A one-dimensional cluster ABC with contact forces

The real line holds one particle A of mass 3, one particle B of mass 1 and a fixed centre C. H = Σpᵢ²/2mᵢ + Σgᵢⱼδ(xᵢ − xⱼ) over three pairs (ħ = 1), where g(AB) = −1, g(AC) = 0 and g(BC) = −2. Is ABC stable, and where is the bottom E of its spectrum?

Decimal bounds, including those on the margin of stability, are rounded outwards (lower ones down, upper ones up). Percentages come from the printed bounds.

A pair of reduced mass μ has the cusp exp(−κ|x|), with κ = −μg: κ(AB) = 1 × 3/4 = 3/4, κ(AC) = 0 × 3 = 0 and κ(BC) = 2 × 1 = 2. So AB is bound at −½ × 3/4 × 1 = −3/8 and BC is bound at −½ × 2 × 2 = −2.

Share each particle's kinetic energy equally among its attractive pairs (one for A, two for B), which then have reduced masses μ(AB) = 6/5 and μ(BC) = 2. That gives E ≥ −Σμg²/2 = −23/5 = −4.6000.

Barta: E is at least the least Hψ/ψ of any positive ψ. The product ψ of the three cusps cancels every δ, and decays in each gap at the rate a = Σκ of the pairs spanning it. With vᵢ = −∂ᵢ ln ψ/mᵢ, the three orderings up to reflection have
ordering | a | v | Hψ/ψ = −Σ½mv² | probability
ABC | 3/4, 2 | −1/4, −5/4, 0 | −3/32 − 25/32 = −7/8 | 1/2
ACB | 3/4, 11/4 | −1/4, 0, 11/4 | −3/32 − 121/32 = −31/8 | 4/11
BAC | 11/4, 2 | −11/4, 1/4, 0 | −121/32 − 3/32 = −31/8 | 3/22
The least value, in ACB and BAC, proves E ≥ −31/8 = −3.8750. The probabilities go as 1/Πa, and averaging gives E ≤ −19/8 = −2.3750.

The v need not be a gradient. Squaring ∂ᵢ + mᵢvᵢ proves E ≥ −max Σ½mv² whenever the separation speeds of two neighbours, before and after their exchange, add up to at least −2g: 2 for AB, 0 for AC and 4 for BC. The centre C keeps v = 0. The optimum rounds to this, with v reversed and negated in mirror images.
ordering | v | Σ½mv²
ABC | −1.01, −1.66, 0 | 2.90795
ACB | −0.31, 0, 2.34 | 2.88195
BAC | −2.34, 0.31, 0 | 2.88195
In ACB, for instance, AC has 0.31 − 0.31 = 0 with CAB and CB has 2.34 + 1.66 = 4 with ABC. Hence E ≥ −2.90795.

For an upper bound, let the rate in a gap depend freely on the two groups that it separates: a = 1.5 for A–BC, 2.5 for B–AC and 3 for C–AB.
ordering | probability | v | Σ½mv² | contacts Σga
ABC | 0.3571 | −0.5, −1.5, 0 | 1.500 | −1.5 − 6 = −7.5
ACB | 0.4286 | −0.5, 0, 2.5 | 3.500 | −5
BAC | 0.2143 | −2.5, −1/6, 0 | 3.167 | −2.5
The unrounded entries give E ≤ −2.6428, and sums of 3, 8 and 24 such functions give −2.6730, −2.6990 and −2.7063 (0.76 s).

Against E ≤ −2.7063, relative gaps are 70% for shared kinetic energy, 43% for Barta and 6.7% for the unrounded v, whose bound is −2.8880 (10 ms). Uncertified, the optimum's multipliers (and the trial state) give probability 0.466 (0.448) to ACB, 0.233 (0.323) to ABC and 0.301 (0.229) to BAC, while ⟨δ⟩ is 1.41 (1.17) for AB, 0.86 (1.21) for AC and 2.18 (2.12) for BC.

Thresholds are −2 for A + BC, −3/8 for C + AB and 0 for B + AC. So ABC is stable, by at least 0.7063 and at most 0.8880, against A + BC.